An exotic atom with one K⁻, four π⁻ and one μ⁻ around a charge 6

One K⁻, four π⁻ and one μ⁻, with masses rounded to 14/3, 4/3 and 1, move in the continuum around a fixed point charge, with Coulomb forces alone: H = Σ (pᵢ²/(2mᵢ) − 6/rᵢ) + Σ 1/rᵢⱼ. The π⁻ are bosons. Bound the lowest energy E.

Final and intermediate bounds are rounded outwards (lower ones down, upper ones up). Gaps come from the printed bounds.

1. No repulsion. The 1s orbitals have exponents 28, 8 and 6 and energies −84, −24 and −18, so E ≥ −84 − 4·24 − 18 = −198.

2. Pair projections. By Cauchy–Schwarz, 1/rᵢⱼ is at least 1/⟨rᵢⱼ⟩ times the projector on both being in 1s. For 1s exponents a and b, ⟨r⟩ = 3/(2a) + 3/(2b) − (3a² + 7ab + 3b²)/(2(a + b)³). With lengths in units of 1/6:
K⁻π⁻: ⟨r⟩ = 3/(28/3) + 3/(8/3) − (3·(14/3)² + 7·(14/3)·(4/3) + 3·(4/3)²)/(2·6³) ≤ 1.183, and 6/1.183 ≥ 5.071
K⁻μ⁻: ⟨r⟩ = 3/(28/3) + 3/2 − (3·(14/3)² + 7·(14/3) + 3·1²)/(2·(17/3)³) ≤ 1.544, and 6/1.544 ≥ 3.886
π⁻π⁻: ⟨r⟩ = 35/(16·(4/3)) ≤ 1.641, and 6/1.641 ≥ 3.656
π⁻μ⁻: ⟨r⟩ = 3/(8/3) + 3/2 − (3·(4/3)² + 7·(4/3) + 3·1²)/(2·(7/3)³) ≤ 1.930, and 6/1.930 ≥ 3.108
Leaving 1s costs at least 63 for K⁻, 18 for π⁻ and 13.5 for μ⁻. The projectors commute, so it's enough to list the extra energy by how many of each species stay in 1s:
(1, 4, 1): 4·5.071 + 3.886 + 6·3.656 + 4·3.108 = 58.538
(1, 4, 0): 13.5 + 4·5.071 + 6·3.656 = 55.72
(1, 3, 1): 18 + 3·5.071 + 3.886 + 3·3.656 + 3·3.108 = 57.391
(1, 3, 0): 18 + 13.5 + 3·5.071 + 3·3.656 = 57.681
(1, 2, 1): 2·18 + 2·5.071 + 3.886 + 3.656 + 2·3.108 = 59.9
(1, 2, 0): 2·18 + 13.5 + 2·5.071 + 3.656 = 63.298
(1, 1, 1): 3·18 + 5.071 + 3.886 + 3.108 = 66.065
(0, 4, 1): 63 + 6·3.656 + 4·3.108 = 97.368
In all other cases the excitations alone cost more than the first row. The least is at (1, 4, 0), so E ≥ −198 + 55.72 = −142.28.

3. A trial state. The orbital e^(−ar) has ⟨p²⟩ = a² and ⟨1/r⟩ = a, and repels e^(−br) by ab(a² + 3ab + b²)/(a + b)³. Use e^(−28r) for K⁻, e^(−5.5r) for π⁻ and e^(−3r) for μ⁻.
K⁻: 28²/(28/3) − 6·28 = −84
π⁻: 5.5²/(8/3) − 6·5.5 ≤ −21.65
μ⁻: 3²/2 − 6·3 = −13.5
K⁻π⁻: ⟨1/r⟩ = 28·5.5·(28² + 3·28·5.5 + 5.5²)/33.5³ ≤ 5.228
K⁻μ⁻: ⟨1/r⟩ = 28·3·(28² + 3·28·3 + 3²)/31³ ≤ 2.947
π⁻π⁻: ⟨1/r⟩ = 5·5.5/8 ≤ 3.438
π⁻μ⁻: ⟨1/r⟩ = 5.5·3·(5.5² + 3·5.5·3 + 3²)/8.5³ ≤ 2.385
E ≤ −84 − 4·21.65 − 13.5 + 4·5.228 + 2.947 + 6·3.438 + 4·2.385 ≤ −130.07.

Result: −142.28 ≤ E ≤ −130.07. The gap is 18.0% of the trial energy's rise above step 1, 67.93. The trial orbitals correspond to charges of about 6.00 for K⁻, 4.13 for π⁻ and 3.00 for μ⁻. Step 2 is limited by the escape of one μ⁻ from 1s, which saves 2.818 against (1, 4, 1).

Second case. One K⁻, four π⁻ and one μ⁻, with masses rounded to 14/3, 4/3 and 1, move in the continuum around a fixed point charge, with Coulomb forces alone: H = Σ (pᵢ²/(2mᵢ) − 7/rᵢ) + Σ 1/rᵢⱼ.

1. No repulsion. The 1s orbitals have exponents 98/3, 28/3 and 7 and energies −343/3, −98/3 and −49/2, so E ≥ −343/3 − 4·(98/3) − 49/2 = −269.5.

2. Pair projections. With lengths in units of 1/7:
K⁻π⁻: ⟨r⟩ = 3/(28/3) + 3/(8/3) − (3·(14/3)² + 7·(14/3)·(4/3) + 3·(4/3)²)/(2·6³) ≤ 1.183, and 7/1.183 ≥ 5.91
K⁻μ⁻: ⟨r⟩ = 3/(28/3) + 3/2 − (3·(14/3)² + 7·(14/3) + 3·1²)/(2·(17/3)³) ≤ 1.544, and 7/1.544 ≥ 4.53
π⁻π⁻: ⟨r⟩ = 35/(16·(4/3)) ≤ 1.641, and 7/1.641 ≥ 4.26
π⁻μ⁻: ⟨r⟩ = 3/(8/3) + 3/2 − (3·(4/3)² + 7·(4/3) + 3·1²)/(2·(7/3)³) ≤ 1.930, and 7/1.930 ≥ 3.62
Leaving 1s costs at least 85.7 for K⁻, 24.5 for π⁻ and 18.3 for μ⁻.
(1, 4, 1): 4·5.91 + 4.53 + 6·4.26 + 4·3.62 = 68.21
(1, 4, 0): 18.3 + 4·5.91 + 6·4.26 = 67.5
(1, 3, 1): 24.5 + 3·5.91 + 4.53 + 3·4.26 + 3·3.62 = 70.4
(1, 3, 0): 24.5 + 18.3 + 3·5.91 + 3·4.26 = 73.31
(1, 2, 1): 2·24.5 + 2·5.91 + 4.53 + 4.26 + 2·3.62 = 76.85
(1, 2, 0): 2·24.5 + 18.3 + 2·5.91 + 4.26 = 83.38
(0, 4, 1): 85.7 + 6·4.26 + 4·3.62 = 125.74
In all other cases the excitations alone cost more than the first row. The least is at (1, 4, 0), so E ≥ −539/2 + 67.5 = −202.

3. A trial state. Use e^(−32r) for K⁻, e^(−7r) for π⁻ and e^(−4r) for μ⁻.
K⁻: 32²/(28/3) − 7·32 ≤ −114.2
π⁻: 7²/(8/3) − 7·7 ≤ −30.6
μ⁻: 4²/2 − 7·4 = −20
K⁻π⁻: ⟨1/r⟩ = 32·7·(32² + 3·32·7 + 7²)/39³ ≤ 6.59
K⁻μ⁻: ⟨1/r⟩ = 32·4·(32² + 3·32·4 + 4²)/36³ ≤ 3.91
π⁻π⁻: ⟨1/r⟩ = 5·7/8 ≤ 4.38
π⁻μ⁻: ⟨1/r⟩ = 7·4·(7² + 3·7·4 + 4²)/11³ ≤ 3.14
E ≤ −114.2 − 4·30.6 − 20 + 4·6.59 + 3.91 + 6·4.38 + 4·3.14 ≤ −187.4.

Result: −202 ≤ E ≤ −187.4. The gap is 17.8% of the trial energy's rise above step 1, 82.1. The trial orbitals correspond to charges of about 6.86 for K⁻, 5.25 for π⁻ and 4.00 for μ⁻. Step 2 is limited by the escape of one μ⁻ from 1s, which saves 0.71 against (1, 4, 1).

Third case. One K⁻, four π⁻ and one μ⁻, with masses rounded to 14/3, 4/3 and 1, move in the continuum around a fixed point charge, with Coulomb forces alone: H = Σ (pᵢ²/(2mᵢ) − 10/rᵢ) + Σ 1/rᵢⱼ.

1. No repulsion. The 1s orbitals have exponents 140/3, 40/3 and 10 and energies −700/3, −200/3 and −50, so E ≥ −700/3 − 4·(200/3) − 50 = −550.

2. Pair projections. With lengths in units of 1/10:
K⁻π⁻: ⟨r⟩ = 3/(28/3) + 3/(8/3) − (3·(14/3)² + 7·(14/3)·(4/3) + 3·(4/3)²)/(2·6³) ≤ 1.183, and 10/1.183 ≥ 8.45
K⁻μ⁻: ⟨r⟩ = 3/(28/3) + 3/2 − (3·(14/3)² + 7·(14/3) + 3·1²)/(2·(17/3)³) ≤ 1.544, and 10/1.544 ≥ 6.47
π⁻π⁻: ⟨r⟩ = 35/(16·(4/3)) ≤ 1.641, and 10/1.641 ≥ 6.09
π⁻μ⁻: ⟨r⟩ = 3/(8/3) + 3/2 − (3·(4/3)² + 7·(4/3) + 3·1²)/(2·(7/3)³) ≤ 1.930, and 10/1.930 ≥ 5.18
Leaving 1s costs at least 175 for K⁻, 50 for π⁻ and 37.5 for μ⁻.
(1, 4, 1): 4·8.45 + 6.47 + 6·6.09 + 4·5.18 = 97.53
(1, 4, 0): 37.5 + 4·8.45 + 6·6.09 = 107.84
(1, 3, 1): 50 + 3·8.45 + 6.47 + 3·6.09 + 3·5.18 = 115.63
(1, 3, 0): 50 + 37.5 + 3·8.45 + 3·6.09 = 131.12
(0, 4, 1): 175 + 6·6.09 + 4·5.18 = 232.26
In all other cases the excitations alone cost more than the first row. The least is at (1, 4, 1), so E ≥ −550 + 97.53 ≥ −452.5.

3. A trial state. Use e^(−46r) for K⁻, e^(−11r) for π⁻ and e^(−7r) for μ⁻.
K⁻: 46²/(28/3) − 10·46 ≤ −233.2
π⁻: 11²/(8/3) − 10·11 ≤ −64.6
μ⁻: 7²/2 − 10·7 = −45.5
K⁻π⁻: ⟨1/r⟩ = 46·11·(46² + 3·46·11 + 11²)/57³ ≤ 10.26
K⁻μ⁻: ⟨1/r⟩ = 46·7·(46² + 3·46·7 + 7²)/53³ ≤ 6.78
π⁻π⁻: ⟨1/r⟩ = 5·11/8 ≤ 6.88
π⁻μ⁻: ⟨1/r⟩ = 11·7·(11² + 3·11·7 + 7²)/18³ ≤ 5.30
E ≤ −233.2 − 4·64.6 − 45.5 + 4·10.26 + 6.78 + 6·6.88 + 4·5.30 = −426.8.

Result: −452.5 ≤ E ≤ −426.8. The gap is 20.9% of the trial energy's rise above step 1, 123.2. The trial orbitals correspond to charges of about 9.86 for K⁻, 8.25 for π⁻ and 7.00 for μ⁻.